Lehmann's and Ritz's bounds from two functions for a Coulomb-plus-linear potential on the half-line

(a) A particle on the half-line x > 0, with ψ(0) = 0, has H = −d²/dx² + V with V = 2x − 6/x (ħ²/2m = 1). E₀ < E₁ < … are its levels. Enclose E₀ and E₁ with 2 × 2 matrices.
(b) As in (a), with V = 2x − 10/x.

Bounds, including those on roots, are rounded outwards (lower ones down, upper ones up). Percentage gaps come from the rounded numbers as printed.

(a) Writing ψ = xf(x) makes f a radial function in 3 dimensions, with ∇²f = f″ + 2f′/x and weight x².

The Coulomb potential V₀ = −12/x has levels eₙ = −36/(n + 1)². Since
  x(V − V₀ − 48/7) = 2x² − 48x/7 + 6 = 2(x − 12/7)² + 6/49 ≥ 0
min–max gives E₂ ≥ −4 + 48/7 = 20/7.

Put K = H − 20/7, and take χ₁ = φ = e^(−2x) and χ₂ = xφ. Then Kχ₁ = (2x − 48/7 − 2/x)φ and Kχ₂ = (2x² − 48x/7 + 2 − 2/x)φ. Averaging over the normalized φ², ⟨xⁿ⁺¹⟩/⟨xⁿ⟩ = (n + 3)/4, so ⟨1/x²⟩ = 8, ⟨1/x⟩ = 2, ⟨x⟩ = 3/4, ⟨x²⟩ = 3/4, ⟨x³⟩ = 15/16 and ⟨x⁴⟩ = 45/32. Then
  A₁₁ = (χ₁, Kχ₁) = ⟨2x − 48/7 − 2/x⟩ = 3/2 − 48/7 − 4 = −131/14
  A₁₂ = (χ₁, Kχ₂) = ⟨2x² − 48x/7 + 2 − 2/x⟩ = 3/2 − 36/7 + 2 − 4 = −79/14
  A₂₂ = (χ₂, Kχ₂) = ⟨2x³ − 48x²/7 + 2x − 2⟩ = 15/8 − 36/7 + 3/2 − 2 = −211/56
  B₁₁ = (Kχ₁, Kχ₁) = ⟨4x² − 192x/7 + 1912/49 + 192/(7x) + 4/x²⟩ = 3 − 144/7 + 1912/49 + 384/7 + 32 = 5307/49
  B₁₂ = (Kχ₁, Kχ₂) = ⟨4x³ − 192x²/7 + 2304x/49 − 4 + 68/(7x) + 4/x²⟩ = 15/4 − 144/7 + 1728/49 − 4 + 136/7 + 32 = 12911/196
  B₂₂ = (Kχ₂, Kχ₂) = ⟨4x⁴ − 192x³/7 + 2696x²/49 − 248x/7 + 220/7 − 8/x + 4/x²⟩ = 45/8 − 180/7 + 2022/49 − 186/7 + 220/7 − 16 + 32 = 16477/392
and the overlaps are S = [[1, 3/4], [3/4, 3/4]]. A is negative definite, with determinant 2677/784.

Write E = 20/7 − s. Ritz's det(A + sS) = 0 is 147s² − 1820s + 2677 = 0, with roots of at least 10.67 and 1.7. Lehmann's det(B + sA) = 0 is 131173s² − 2227155s + 8192957 = 0, with roots of at most 11.59 and 5.39. The latter is Ritz's method for 1/K on the vectors Kχ, and gives lower bounds on E₀ and E₁, since K has no third negative level.

So −8.74 ≤ E₀ ≤ −7.81 and −2.54 ≤ E₁ ≤ 1.16, gaps of 10% and 41% of the numerical spacing. The uncertified numerical values are −8.032 and 1.022.

(b) The Coulomb potential V₀ = −14/x has levels eₙ = −49/(n + 1)². Since
  x(V − V₀ − 28/5) = 2x² − 28x/5 + 4 = 2(x − 7/5)² + 2/25 ≥ 0
min–max gives E₂ ≥ −49/9 + 28/5 = 7/45 > 0.

Put K = H, and take χ₁ = φ = e^(−3x) and χ₂ = xφ. Then Kχ₁ = (2x − 9 − 4/x)φ and Kχ₂ = (2x² − 9x + 2 − 2/x)φ. Averaging over the normalized φ², ⟨xⁿ⁺¹⟩/⟨xⁿ⟩ = (n + 3)/6, so ⟨1/x²⟩ = 18, ⟨1/x⟩ = 3, ⟨x⟩ = 1/2, ⟨x²⟩ = 1/3, ⟨x³⟩ = 5/18 and ⟨x⁴⟩ = 5/18. Then
  A₁₁ = (χ₁, Kχ₁) = ⟨2x − 9 − 4/x⟩ = 1 − 9 − 12 = −20
  A₁₂ = (χ₁, Kχ₂) = ⟨2x² − 9x + 2 − 2/x⟩ = 2/3 − 9/2 + 2 − 6 = −47/6
  A₂₂ = (χ₂, Kχ₂) = ⟨2x³ − 9x² + 2x − 2⟩ = 5/9 − 3 + 1 − 2 = −31/9
  B₁₁ = (Kχ₁, Kχ₁) = ⟨4x² − 36x + 65 + 72/x + 16/x²⟩ = 4/3 − 18 + 65 + 216 + 288 = 1657/3
  B₁₂ = (Kχ₁, Kχ₂) = ⟨4x³ − 36x² + 77x + 14 + 10/x + 8/x²⟩ = 10/9 − 12 + 77/2 + 14 + 30 + 144 = 3881/18
  B₂₂ = (Kχ₂, Kχ₂) = ⟨4x⁴ − 36x³ + 89x² − 44x + 40 − 8/x + 4/x²⟩ = 10/9 − 10 + 89/3 − 22 + 40 − 24 + 72 = 781/9
and the overlaps are S = [[1, 1/2], [1/2, 1/3]]. A is negative definite, with determinant 271/36.

Write E = −s. Ritz's det(A + sS) = 0 is 3s² − 82s + 271 = 0, with roots of at least 23.48 and 3.84. Lehmann's det(B + sA) = 0 is 2439s² − 84282s + 467243 = 0, with roots of at most 27.62 and 6.94.

So −27.62 ≤ E₀ ≤ −23.48 and −6.94 ≤ E₁ ≤ −3.84, gaps of 20% and 15% of the numerical spacing. The uncertified numerical values are −24.405 and −4.008.